Local energies of the spin-(1, ½) XX bond-alternating chain with single-ion anisotropy and a staggered field along z

Each cell n ∈ ℤ has spins aₙ and bₙ of lengths 1 and ½ (ħ = 1), and

H = Σₙ [aˣₙbˣₙ + aʸₙbʸₙ − 0.25 (bˣₙaˣₙ₊₁ + bʸₙaʸₙ₊₁) + 0.25 (aᶻₙ)² + 0.5 aᶻₙ − 0.5 bᶻₙ].

Bound the ground-state energy per cell, e, by Barta's inequality with Jastrow functions.

Bounds are rounded outwards (lower ones down, upper ones and ⟨H⟩ up). Gaps come from the printed bounds.

Turning a₁, b₂, a₃, b₄, … by π about z leaves no positive off-diagonal element. The ground state is then nonnegative, so for any ψ > 0, e is an average of the local energy Hψ/ψ per cell over configurations, and at least its minimum. For spins of length s and z component m, put ψ = φ Π √binomial(2s, s + m). A step from m to m ± 1 then contributes s ∓ m in place of a square root. A pattern lists the sites in the order a₁, b₁, a₂, … and repeats. In patterns, +, 0 and − are m = 1, 0 and −1.

For φ = 1 the local energy is 0.5 on +↑, −0.25 on +↓, −0.875 on 0↑, −0.375 on 0↓, −1.75 on −↑, −1.3125 on 0↑−↑ and −0.9375 on 0↓−↑, and a search of all patterns finds nothing lower than −1.75.

For φ = Πₙ u^(bᶻₙ) v^((aᶻₙ)²), lowering aᶻₙ and raising bᶻₙ multiplies φ by u v^(−2aᶻₙ + 1); lowering bᶻₙ and raising aᶻₙ₊₁, by u⁻¹ v^(2aᶻₙ₊₁ + 1) (with the values before the move).

pattern | local energy | at u = 3/2, v = 4/3
+↑ | 0.5 | 0.5000
+↓ | 1 − 1.25uv⁻¹ | −0.4063
0↑ | −0.25 − 0.625u⁻¹v | −0.8056
0↓ | 0.25 − 0.625uv | −1.0000
−↑ | −0.5 − 1.25u⁻¹v⁻¹ | −1.1250
0↑−↑ | −0.375 − 0.625u⁻¹v⁻¹ − 0.3125u⁻¹v | −0.9653

Each piece of the local energy depends on at most two consecutive spins, so a configuration is a path through overlapping words, and the lowest is a cycle. The table shows a few, including the lowest from a search of them all, the pattern −↑, so e ≥ −1.125.

A matrix-product state of bond dimension 16 gives e ≤ −0.94452. Each row below optimizes one factor for every product of z components of its type, but for the conserved total, whose factor affects only ⟨H⟩ and is tuned for that. Distances count places in the order above. The factors printed above were simplified, so a row of the same type can do better. A gap is the distance to −0.94452 as a fraction of that bound's depth below the infinite-temperature energy of 1/6.

products | factors | e ≥ | gap | some lowest patterns | ⟨H⟩ in ψ | time without ⟨H⟩
one site | 2 | −1.086 | 13% | 0↓, −↑ | −0.572 | 0.01 s
pairs, distance ≤ 1 | 4 | −0.967 | 2.0% | 0↓, −↑, +↑−↓ | −0.830 | 0.02 s
pairs, distance ≤ 2 | 6 | −0.966 | 1.9% | 0↓, −↑, +↑−↓ | −0.824 | 0.04 s
pairs, distance ≤ 3 | 8 | −0.964 | 1.8% | 0↓, −↑, +↑−↓ | −0.844 | 0.07 s
pairs, distance ≤ 4 | 10 | −0.963 | 1.7% | 0↓, −↑, 0↓−↑−↑ | −0.852 | 0.3 s
degree ≤ 4, distance ≤ 1 | 6 | −0.9545 | 0.90% | +↓, 0↓, −↑ | −0.835 | 0.04 s
degree ≤ 4, distance ≤ 2 | 16 | −0.9536 | 0.82% | 0↓, −↑, +↓−↓ | −0.825 | 0.1 s

So local energies and that state give −0.9536 ≤ e ≤ −0.94452. The lower bound comes from the optimized factors of the row “degree ≤ 4, distance ≤ 2”, by a separate certificate that is not printed. For comparison, locally translation-invariant density matrices on seven spins give e ≥ −0.94469 (1 s), a gap of 0.00017, which is 53 times narrower than the 0.00908 of local energies. Altogether, with those density matrices, −0.94469 ≤ e ≤ −0.94452.